Bound states of a tree with four attractive vertices and three leads

The wires are CF, EH, HI, IK of length 1; AB, AC, BE, CD, DG, IJ, JL, JM of length 2. Half-infinite leads start at G (two of them) and L. A continuous ψ has the energy ∫ψ′² + Σαψ(vertex)², with α = −1 at A; α = −1/2 at E, G and I; α = 0 at F, J and K; α = 1 at B, D, H and L; α = 3 at C and M. Count the levels λ = −κ² below the continuum, and bound them.

Bounds on λ and κ are rounded outwards (lower ones down, upper ones up), and for the supersolution κ coth κℓ is rounded down and κ/sinh κℓ up. Percentages and factors come from the printed bounds, and are rounded up.

For given vertex values, named after the vertices, the least energy is approached with ψ linear on the wires and nearly constant on the leads:

2B² + 5C² + 2D² + E² + F² + 3H² + 2I² + 3J²/2 + K² + 3L²/2 + 7M²/2 − AB − AC − BE − CD − 2CF − DG − 2EH − 2HI − IJ − 2IK − JL − JM
= (F − C)² + (K − I)² + (3/2)(L − J/3)² + (7/2)(M − J/7)² + (53/42)(J − 21I/53)² + (85/106)(I − 106H/85)² + (149/85)(H − 85E/149)² + (64/149)(E − 149B/128)² + (363/256)(B − 128A/363)² − (64/363)(A + 363C/128)² + (1387/256)(C − 128D/1387)² + (2710/1387)(D − 1387G/5420)² − (1387/10840)G².

With two negative squares, there are exactly two negative levels.

Cutting every wire at its midpoint lowers all levels, and forcing ψ = 0 at a vertex's neighbours raises the lowest. Either way, each attractive vertex is left at the centre of a star, whose κ solves one equation.

vertex | cut star | pinned star
A | κ[2 tanh(κ)] = 1, κ ≤ 0.772 | unbound: Σ1/ℓ = 1 ≥ 1
E | κ[tanh(κ/2) + tanh(κ)] = 1/2, κ ≤ 0.602 | unbound: Σ1/ℓ = 3/2 ≥ 1/2
G | κ[2 + tanh(κ)] = 1/2, κ ≤ 0.226 | unbound: Σ1/ℓ = 1/2 ≥ 1/2
I | κ[2 tanh(κ/2) + tanh(κ)] = 1/2, κ ≤ 0.514 | unbound: Σ1/ℓ = 5/2 ≥ 1/2

So λ₁ ≥ −0.596. No pinned star binds, though the network does.

For given vertex values, the least energy plus κ²∫ψ² is a quadratic form. Its matrix Q has the diagonal α + κ×(leads) + Σκ coth κℓ and the off-diagonals −κ/sinh κℓ. At κ = 0.37, (κ coth κℓ, κ/sinh κℓ) is (1.045, 0.978) for ℓ = 1; (0.588, 0.458) for ℓ = 2. Rounded down and applied to (50, 13, 6, 2, 10, 6, 2, 5, 5, 2, 5, 1, 1), Q gives

A: 0.176×50 − 0.458×(13 + 6) = 0.098
B: 2.176×13 − 0.458×(50 + 10) = 0.808
C: 5.221×6 − 0.458×(50 + 2) − 0.978×6 = 1.642
D: 2.176×2 − 0.458×(6 + 2) = 0.688
E: 1.133×10 − 0.458×13 − 0.978×5 = 0.486
F: 1.045×6 − 0.978×6 = 0.402
G: 0.828×2 − 0.458×2 = 0.74
H: 3.090×5 − 0.978×(10 + 5) = 0.78
I: 2.178×5 − 0.978×(5 + 5) − 0.458×2 = 0.194
J: 1.764×2 − 0.458×(5 + 1 + 1) = 0.322
K: 1.045×5 − 0.978×5 = 0.335
L: 1.958×1 − 0.458×2 = 1.042
M: 3.588×1 − 0.458×2 = 2.672

Such a positive vector with no negative row (a supersolution) makes Q positive semidefinite, so λ₁ ≥ −0.1369. In general Q has one negative pivot for each level below −κ². Take the pivots from A to M.

At κ = 0.358 they are 0.165, 0.887, 2.09, 2.06, 0.666, 0.401, 0.685, 1.05, 1.26, 1.58, 0.198, 1.75, 3.37, and at 0.357 the negative one is M's −1.1, so −0.12817 ≤ λ₁ ≤ −0.12744.
At κ = 0.0622 they are 0.0052, −46.3, 7.10, 1.97, 0.970, 0.852, 0.00024, 1.45, 1.32, 1.32, 0.135, 1.22, 3.07, and at 0.0621 the negative ones are B's −46 and H's −1.9, so −0.003869 ≤ λ₂ ≤ −0.003856.

Against those upper bounds, κ² of the deepest cut stars overstates the binding energies by at most a factor of 4.7 and a factor of 94, and the supersolution, with κ set just above the numerical ground state's, overstates the first by at most 7.5%.